Bottom of the lowest band, from local energies, in a body-centred tetragonal lattice with space group I4̄2m

A particle in the infinite continuum has H = −∇² + V, where

V = −4 C₁ − 8 C₂
C₁ = cos x cos z + cos y cos z
C₂ = sin x sin y sin 2z

The coordinates are the phases bᵢ·r of the conventional cell's reciprocal basis, so ∇² = ∂x² + ∂y² + 0.75∂z², with energies in units of ħ²b₁²/2m. Reciprocal vectors G = (h, j, l) have integer entries with h + j + l even, and |G|² = h² + j² + 0.75l². Bound the least energy E₀, which is measured from V's mean.

Bounds are rounded outwards (lower ones down, upper ones up). Percentages come from the printed numbers.

Term by term V ≥ −(4×2 + 8×1) = −16, and subdividing the cell proves V ≥ v = −9.08. To improve on E₀ ≥ −9.08, write H = (∇ + ∇S)†·(∇ + ∇S) + ε, with S real and periodic. Here ε = V + ∇²S − |∇S|² is the local energy of exp(−S). The first term is nonnegative and annihilates exp(−S), so min ε ≤ E₀ ≤ max ε (Barta).

Build S from C₁ and C₂. Each symmetrized wave C below has −∇²C = tC, so its coefficient in ∇Cᵢ·∇Cⱼ is that in CᵢCⱼ times (tᵢ + tⱼ − t)/2.

wave | t | size at most
C₁ | 1.75 | 2
C₂ | 5 | 1
C₃ = cos x cos y | 2 | 1
C₄ = cos 2z | 3 | 1
C₅ = cos 2x + cos 2y | 4 | 2
C₆ = cos x cos y cos 2z | 5 | 1
C₇ = sin 2x sin y sin z + sin x sin 2y sin z | 5.75 | 2
C₈ = cos 2x cos 2z + cos 2y cos 2z | 7 | 2
C₉ = cos 2x cos 2y | 8 | 1
C₁₀ = sin 2x sin y sin 3z + sin x sin 2y sin 3z | 11.75 | 2
C₁₁ = cos 4z | 12 | 1
C₁₂ = cos 2x cos 4z + cos 2y cos 4z | 16 | 2
C₁₃ = cos 2x cos 2y cos 4z | 20 | 1

C₁² = 1/2 + C₃ + (1/2) C₄ + (1/4) C₅ + C₆ + (1/4) C₈, so |∇C₁|² = 7/8 + (3/4) C₃ + (1/8) C₄ − (1/16) C₅ − (3/4) C₆ − (7/16) C₈
C₁C₂ = (1/4) C₇ + (1/4) C₁₀, so ∇C₁·∇C₂ = (1/8) C₇ − (5/8) C₁₀
C₂² = 1/8 − (1/8) C₅ + (1/8) C₉ − (1/8) C₁₁ + (1/8) C₁₂ − (1/8) C₁₃, so |∇C₂|² = 5/8 − (3/8) C₅ + (1/8) C₉ + (1/8) C₁₁ − (3/8) C₁₂ + (5/8) C₁₃

For S = s₁C₁ + s₂C₂, ε has mean −0.875 s₁² − 0.625 s₂², and its terms include C₁ times −4 − 1.75 s₁ and C₂ times −8 − 5 s₂.

The coefficients −16/7 and −1.6 would make ∇²S cancel V. Tuned for a term-by-term estimate, S = −0.18 C₁ − 0.74 C₂ gives
ε = −0.3706 − 3.685 C₁ − 4.3 C₂ − 0.0243 C₃ − 0.00405 C₄ + 0.207375 C₅ + 0.0243 C₆ − 0.0333 C₇ + 0.014175 C₈ − 0.06845 C₉ + 0.1665 C₁₀ − 0.06845 C₁₁ + 0.20535 C₁₂ − 0.34225 C₁₃.
The waves add up to at most 13.456 in size, so E₀ ≥ −13.83, which is no better than v.

Tuned for the true minimum, S = −0.83 C₁ − 0.85 C₂ gives
ε = −1.05435 − 2.5475 C₁ − 3.75 C₂ − 0.516675 C₃ − 0.0861125 C₄ + 0.31399375 C₅ + 0.516675 C₆ − 0.176375 C₇ + 0.30139375 C₈ − 0.0903125 C₉ + 0.881875 C₁₀ − 0.0903125 C₁₁ + 0.2709375 C₁₂ − 0.4515625 C₁₃.
At (0, 0, 0), ε ≈ −5.10, and subdivision proves −5.12 ≤ ε ≤ 5.1 everywhere.

Since min ε is concave in S, it can be maximized numerically, and then proved by subdivision. The listed waves join S in order of their terms' sizes in the last ε above. The shortfall is measured from the upper end of −4.1728 ≤ E₀ ≤ −4.1727, which Ritz's method and a Schur complement give in 591 fully symmetric functions (the ground state is positive, so it has that symmetry).

waves in S | rounded coefficients of C₁, C₂ | E₀ ≥ | relative shortfall | time
C₁ and C₂ | −0.83, −0.85 | −5.12 | 23% | 0.2 s
+ C₅, C₁₀ | −0.94, −0.89 | −5.01 | 20% | 1.0 s
+ C₃, C₈, C₁₂ | −1.1, −0.96 | −4.65 | 11% | 0.6 s
+ C₄, C₆, C₇, C₉, C₁₁, C₁₃ | −1.2, −1.1 | −4.39 | 5.2% | 0.6 s
+ 13 more from the previous row's ε | −1.3, −1.1 | −4.265 | 2.2% | 0.9 s

Second-order perturbation theory gives −4²×(1/2)/1.75 − 8²×(1/8)/5 ≈ −6.171, which is provably too low, by about 48% of |E₀|.

Scale V by λ, and compare the first row's bound and relative shortfall with those of the Schur complement on the 7 functions of least t, which lowers λV among the rest to a floor proved afresh for each λ. Barta's bounds use the unrounded coefficients.

λ | E₀ at most | floor of λV | rounded coefficients in S | Barta | Schur
0.25 | −0.3833 | −2.27 | −0.37, −0.31 | −0.731 (91%) | −0.3883 (1.3%)
1 | −4.1727 | −9.08 | −0.83, −0.85 | −5.12 (23%) | −5.63 (35%)
4 | −24.2 | −36.3 | −1.5, −2.0 | −27.0 (12%) | −37.3 (54%)
16 | −117.4 | −146 | −2.5, −4.4 | −124.7 (6.2%) | −169 (44%)

Barta's bound is the higher only at λ = 1, 4 and 16.